Which solvable potential comes closest to the Cornell potential for strangeonium?

In the continuum in three dimensions, H = −2∇² + V(r), in GeV and GeV⁻¹, for two quarks of mass 0.5, with V(r) = −0.25/r + 0.15r. With n radial nodes, bound the levels (n = 1, ℓ = 2), (n = 2, ℓ = 1), (n = 0, ℓ = 4) and (n = 0, ℓ = 6) by pointwise comparison with solvable potentials. Errors, in brackets, are relative to the kinetic energy.

Bounds are rounded outwards (lower ones down, upper ones up). Errors and the gap come from the printed numbers.

Let U be V plus the centrifugal term. If U − W ≥ c everywhere, min–max puts each level above c plus W's level, and U − W ≤ c puts it below. Each c is proved in interval arithmetic, for rounded parameters. Only some of the forms tried are listed. On each side the last is the best, leaving aside any that barely improves on a simpler one. Errors are measured from the middle of the node count's interval.

For n = 1, ℓ = 2, U = −0.25/r + 0.15r + 12/r², and a validated node count gives 1.96737 < E < 1.96738, with a kinetic energy near 0.679.
- The Coulomb form, W = 2[s(s − 1)/r² − b/r], has the level 2[−b²/(2n + 2s)²]. With s = 3 and b = 4.28: W = 12/r² − 8.56/r and U − W ≥ 2.2329, tightest at r ≈ 7.4. Adding 2[−(4.28/8)²] ≈ −0.5725 gives E ≥ 1.660 (45%).
- The Pöschl–Teller form, W = 2[α²s(s − 1)/sinh²(αr) − α²b(b + 1) sech²(αr)], has the level 2[−α²(b − s − 2n)²] if b > s + 2n. With α = 0.069, s = 2.78 and b = 16.9: W = 0.0471186648/sinh²(0.069r) − 2.88050022 sech²(0.069r) and U − W ≥ 3.35616, tightest at r ≈ 4.0 and 11. Adding 2[−(0.069·12.12)²] ≈ −1.39873 gives E ≥ 1.9574 (1.5%).
- From below, the search found no gain from moving s away from 3 in the Coulomb form.
- The oscillator form, W = 2[s(s − 1)/r² + b²r²], has the level 2[b(4n + 2s + 1)]. With s = 3 and b = 0.064: W = 12/r² + 0.008192r² and U − W ≤ 0.6597, tightest at r ≈ 9.3. Adding 2[0.064·11] ≈ 1.4080 gives E ≤ 2.068 (15%).
- The trigonometric Rosen–Morse form, W = 2[s(s − 1)α²/sin²(αr) − bα cot(αr)], has the level 2[−b²/(2n + 2s)² + α²(n + s)²] inside a wall at π/α. With α = 0.13, s = 4.11 and b = 4.19: W = 0.43203498/sin²(0.13r) − 1.0894 cot(0.13r) and U − W ≤ 1.4425, tightest at r ≈ 4.2 and 12. Adding 2[0.6643² − (4.19/10.22)²] ≈ 0.5464 gives E ≤ 1.989 (3.2%).
- From above, the search found no gain from moving s away from 3 in the oscillator form.
The gap is 4.7%. This is how far the two best curves lie from U:
r | 2.8 | 4.4 | 9.7 | 12 | 14
probability inside r | 2% | 16% | 50% | 84% | 97%
Pöschl–Teller, below | 0.0340 | 0.0016 | 0.0062 | 0.0023 | 0.0233
trigonometric Rosen–Morse, above | 0.1303 | 0.0017 | 0.0133 | 0.0003 | 0.0364

For n = 2, ℓ = 1, U = −0.25/r + 0.15r + 4/r², and a validated node count gives 2.1705 < E < 2.1706, with a kinetic energy near 0.749.
- Coulomb, with s = 2 and b = 4.31: W = 4/r² − 8.62/r and U − W ≥ 2.2409, tightest at r ≈ 7.5. Adding 2[−(4.31/8)²] ≈ −0.5805 gives E ≥ 1.660 (68%).
- Pöschl–Teller, with α = 0.072, s = 1.82 and b = 16.4: W = 0.0154732032/sinh²(0.072r) − 2.95861248 sech²(0.072r) and U − W ≥ 3.3062, tightest at r ≈ 2.7 and 12. Adding 2[−(0.072·10.58)²] ≈ −1.1606 gives E ≥ 2.145 (3.4%).
- Oscillator, with s = 2 and b = 0.0608: W = 4/r² + 0.00739328r² and U − W ≤ 0.7364, tightest at r ≈ 10. Adding 2[0.0608·13] ≈ 1.5808 gives E ≤ 2.318 (20%).
- Trigonometric Rosen–Morse, with α = 0.14, s = 3.01 and b = 3.32: W = 0.23716392/sin²(0.14r) − 0.9296 cot(0.14r) and U − W ≤ 1.4673, tightest at r ≈ 2.9 and 13. Adding 2[0.7014² − (3.32/10.02)²] ≈ 0.7644 gives E ≤ 2.232 (8.2%).

For n = 0, ℓ = 4, U = −0.25/r + 0.15r + 40/r², and a validated node count gives 2.03202 < E < 2.03203, with a kinetic energy near 0.697.
- Coulomb, with s = 5 and b = 5.74: W = 40/r² − 11.48/r and U − W ≥ 2.5957, tightest at r ≈ 8.7. Adding 2[−(5.74/10)²] ≈ −0.6590 gives E ≥ 1.936 (14%).
- Pöschl–Teller, with α = 0.058, s = 4.69 and b = 21.4: W = 0.1164354408/sinh²(0.058r) − 3.22513408 sech²(0.058r) and U − W ≥ 3.90849, tightest at r ≈ 6.7 and 11. Adding 2[−(0.058·16.71)²] ≈ −1.87862 gives E ≥ 2.0298 (0.32%).
- Oscillator, with s = 5 and b = 0.064: W = 40/r² + 0.008192r² and U − W ≤ 0.6597, tightest at r ≈ 9.3. Adding 2[0.064·11] ≈ 1.4080 gives E ≤ 2.068 (5.2%).
- Trigonometric Rosen–Morse, with α = 0.11, s = 6.34 and b = 6.13: W = 0.81930552/sin²(0.11r) − 1.3486 cot(0.11r) and U − W ≤ 1.53079, tightest at r ≈ 6.8 and 11. Adding 2[0.6974² − (6.13/12.68)²] ≈ 0.50531 gives E ≤ 2.0361 (0.58%).

For n = 0, ℓ = 6, U = −0.25/r + 0.15r + 84/r², and a validated node count gives 2.52220 < E < 2.52221, with a kinetic energy near 0.856.
- Coulomb, with s = 7 and b = 9.09: W = 84/r² − 18.18/r and U − W ≥ 3.2799, tightest at r ≈ 11. Adding 2[−(9.09/14)²] ≈ −0.8431 gives E ≥ 2.436 (10%).
- Pöschl–Teller, with α = 0.048, s = 6.61 and b = 28.4: W = 0.1708743168/sinh²(0.048r) − 3.84749568 sech²(0.048r) and U − W ≥ 4.7087, tightest at r ≈ 8.8 and 13. Adding 2[−(0.048·21.79)²] ≈ −2.18790 gives E ≥ 2.5208 (0.16%).
- Oscillator, with s = 7 and b = 0.0573: W = 84/r² + 0.00656658r² and U − W ≤ 0.8349, tightest at r ≈ 12. Adding 2[0.0573·15] ≈ 1.7190 gives E ≤ 2.554 (3.7%).
- Trigonometric Rosen–Morse, with α = 0.089, s = 8.78 and b = 9.29: W = 1.0821416728/sin²(0.089r) − 1.65362 cot(0.089r) and U − W ≤ 1.86339, tightest at r ≈ 8.7 and 13. Adding 2[0.78142² − (9.29/17.56)²] ≈ 0.66146 gives E ≤ 2.5249 (0.31%).

By these comparisons, the step from (n = 1, ℓ = 2) up to (n = 0, ℓ = 4) is between 0.040 and 0.079, which proves their order.